Is Seidl's plan optimal for two particles with a Gaussian repulsion?

On a continuous line, the unit cells from x = 0 to 10 have constant densities ρ = A 0.1, B 0.2, C 0.1, D 0.3, E 0.3, F 0.1, G 0.2, H 0.3, J 0.2, K 0.2. Pairs at distance d repel with w = exp(−d²/25). V is the least mean repulsion of any plan, a joint distribution of the 2 positions with density ρ.

Bounds on V are rounded outwards (lower ones down, upper ones up), and percentages come from the printed numbers. Numbers after “at least” are rounded down, and those after “within” up, as is the constant κ.

With ∫xρ = 10.7 and ∫x²ρ ≈ 71.867, the mean d² of a pair is at most 2(71.867 − 114.49/2) ≈ 29.24, which would need a fixed centre of mass. As w is falling and convex in d², V ≥ 0.310.

The running totals of ρ are 0.1, 0.3, 0.4, 0.7, 1, 1.1, 1.3, 1.6, 1.8, 2. Seidl's plan puts particles where they reach t and t + 1, for t uniform in (0, 1), moving linearly through
t | positions | repulsion, at the unrounded positions
0 | 0, 5 | 0.368
0.1 | 1, 6 | 0.368
0.3 | 2, 7 | 0.368
0.4 | 3, 7.33 | 0.472
0.6 | 3.67, 8 | 0.472
0.7 | 4, 8.5 | 0.445
0.8 | 4.33, 9 | 0.418
1 | 5, 10 | 0.368
Integrating over t gives V ≤ 0.4142049. The plan would be optimal if w were convex in d, but w is concave below d ≈ 3.54. The tangent at d = 5.61 stays under w down to 0, and using it on that stretch makes w convex and gives V ≥ 0.3999466. The two differ because neighbours come within 4.34.

A plan on cell centres becomes a continuous one, with the same distances, when all particles slide together across their cells. This one gives V ≤ 0.4158:
probability | cells | d | repulsion, rounded
0.1 | AF | 5 | 0.3679
0.2 | BG | 5 | 0.3679
0.1 | CH | 5 | 0.3679
0.2 | DH | 4 | 0.5273
0.1 | DJ | 5 | 0.3679
0.1 | EJ | 4 | 0.5273
0.2 | EK | 5 | 0.3679

For a lower bound, take any plan and round each coordinate up or down at random, independently and without bias, to a mesh of spacing h. That adds a variance of h²/6 on average, so if w″ ≤ κ the repulsion rises by at most κh²/6 for each pair. Here w″ peaks at d² = 37.5, and κ = 0.0358 suffices. Whatever the plan, each cell's weight goes equally to its ends, giving node occupations m. So for any potential u on the nodes, the rounded plan costs at least the mesh bound, Σmu + min(repulsion − Σu), minimized over all their configurations. For h = 1, with an optimal u rounded:
x = 0, 1, 2, 3, 4, 5, 6, 7, 8, 9, 10: m = 0.05, 0.15, 0.15, 0.2, 0.3, 0.2, 0.15, 0.25, 0.25, 0.2, 0.1; u = 0, 0.131, 0.2619, 0.4213, 0.5807, 0.7117, 0.6603, 0.5293, 0.3699, 0.2105, 0.0796
Rounded down, Σmu is 0.83365 and the minimum is −0.42343, with particles at 1 and 6.

Finer meshes, with upper bounds from sliding plans across cells of side h (the best of which stands for V in gap/V), give
h | nodes | mesh bound | κh²/6, rounded up | V ≥ | V ≤ | gap/V | time
1 | 11 | 0.4102 | 0.0060 | 0.4042 | 0.4158 | 2.8% | 0.01 s
1/2 | 21 | 0.4096 | 0.0015 | 0.4081 | 0.4120 | 0.95% | 0.01 s
1/4 | 41 | 0.41023 | 0.00038 | 0.40985 | 0.41068 | 0.20% | 0.01 s
1/8 | 81 | 0.410281 | 0.000094 | 0.410187 | 0.410403 | 0.053% | 0.02 s
1/16 | 161 | 0.410283 | 0.000024 | 0.410259 | 0.410320 | 0.015% | 0.06 s
1/32 | 321 | 0.4102936 | 0.0000059 | 0.4102877 | 0.4103015 | 0.0034% | 0.2 s

In the finest mesh plan, particles come as close as 0.031, and the centre of mass has variance 1.5, against 1.8 in Seidl's. A particle's mean distance to its nearest neighbour, by its cell, is (uncertified)
cell | A | B | C | D | E | F | G | H | J | K
Seidl's plan | 5.00 | 5.00 | 4.67 | 4.36 | 4.75 | 5.00 | 5.00 | 4.44 | 4.50 | 4.83
mesh plan | 5.53 | 5.30 | 4.88 | 4.62 | 4.05 | 2.37 | 5.36 | 4.80 | 4.71 | 5.04

The best of these bounds are 0.4102877 ≤ V ≤ 0.4103015, so Seidl's plan is too high by at least 0.95%. Changing the range in w = exp(−d²/s), and taking the better of the mesh h = 1/16 and the bounds from Seidl's plan:
s | V ≥ | V ≤ | Seidl's plan | which is
9 | 0.08865 | 0.08866 | 0.08866 | optimal, as the tangent at d = 3.37 leaves w unchanged at all its distances
64 | 0.6820 | 0.6821 | 0.7079 | too high by at least 3.7%
225 | 0.8847 | 0.8848 | 0.9063 | too high by at least 2.4%